Stability against breakup of charges (+5, −2, −1, −2) of masses (2, 1.5, 1, 1)

Four point charges move in continuous three-dimensional space, with H = Σ pᵢ²/2mᵢ + Σᵢ<ⱼ qᵢqⱼ/rᵢⱼ and ħ = 1. Particles 1 to 4 have charges +5, −2, −1, −2 and masses 2, 1.5, 1, 1. E is the bottom of the spectrum, at zero total momentum. Labels such as 12 name groups of particles. Is there a bound state, and by how much?

All bounds are rounded outwards (lower ones down, upper ones up). Percentages come from the printed numbers and, except the first trial function's, are rounded down.

By the HVZ theorem the continuum starts at the lowest breakup into two fragments. A trial energy proves binding only against lower bounds on those. A fragment with no attraction counts as 0, and a pair with attraction −g/r and ν = 1/mᵢ + 1/mⱼ has −g²/(2ν). Triples are bounded below by a verified local energy (Barta) or by their pairs. Upper bounds come from Gaussians or from their own breakups. Rounded outwards:
12: g = 10, ν = 7/6, energy [−42.858, −42.857]
13: g = 5, ν = 1.5, energy [−8.334, −8.333]
14: g = 10, ν = 1.5, energy [−33.334, −33.333]
123: [−46.596, −46.527], at least 8.5% below its pair 12
124: [−60.165, −59.848], at least 39% below its pair 12
134: [−37.141, −37.074], at least 11% below its pair 14

The breakups are:
fragments | their charges | energy
124 + 3 | +1, −1 | [−60.165, −59.848]
123 + 4 | +2, −2 | [−46.596, −46.527]
12 + 34 | +3, −3 | [−42.858, −42.857]
134 + 2 | +2, −2 | [−37.141, −37.074]
14 + 23 | +3, −3 | [−33.334, −33.333]
13 + 24 | +4, −4 | [−8.334, −8.333]
234 + 1 | −5, +5 | 0
The lowest is 124 + 3. If the lowest breakup has oppositely charged fragments, their 1/r tail binds them. Here every breakup is of that type. So the system is bound whatever a trial function gives.

A first trial function is exp(−Σ aᵢⱼrᵢⱼ²), with a₁₂ = 18, a₁₃ = 0.15, a₁₄ = 7.2 and the rest zero. Its kinetic energy is (3/2)Σaν ≈ (3/2)(18 × 7/6 + 0.15 × 1.5 + 7.2 × 1.5) ≈ 48.0. Each ⟨1/r⟩ is √(8/(πΩ)), where Ω is the pair's resistance in a network of conductances aᵢⱼ: Ω₁₂ = 0.05556, Ω₁₃ = 6.667, Ω₁₄ = 0.1389, Ω₂₃ = 6.722, Ω₂₄ = 0.1944, Ω₃₄ = 6.806. The potential energy is −10 × 6.770 − 5 × 0.6180 − 10 × 4.282 + 2 × 0.6155 + 4 × 3.619 + 2 × 0.6117 ≈ −96.7. The total, about −48.7, is 19% short of −60.165.

Sums of such Gaussians, with every aᵢⱼ locally optimized as a random search adds terms, under a growing cap on their widths, give in ball arithmetic the upper bounds U. Margins are relative, and rounded down.
Gaussians | U | margin below −60.165 | below −59.848 (no proof) | seconds
1 | −49.2 | −18.3% | −17.8% | 0.03
3 | −57.7 | −4.10% | −3.59% | 0.09
8 | −59.8 | −0.607% | −0.0803% | 0.3
20 | −60.244 | 0.131% | 0.661% | 1.0
60 | −60.358 | 0.320% | 0.852% | 3.3
200 | −60.370 | 0.340% | 0.872% | 13

U first passes −60.165 with 20 Gaussians. The system is bound, by at least 0.205. A separate splitting of H into triples gives E ≥ −60.77, so the binding energy is at most 0.922.

In the last trial state (⟨1/r⟩ is rounded so as to raise the energy, and ⟨r⟩ is uncertified):
pairs | qᵢqⱼ | ⟨1/r⟩ | ⟨r⟩ | ⟨r⟩ of the pair alone
12 | −10 | 7.9929 | 0.192 | 0.175
13 | −5 | 1.1095 | 1.46 | 0.450
14 | −10 | 5.5457 | 0.280 | 0.225
23 | +2 | 1.0678 | 1.46 | –
24 | +4 | 4.0031 | 0.336 | –
34 | +2 | 1.0227 | 1.49 | –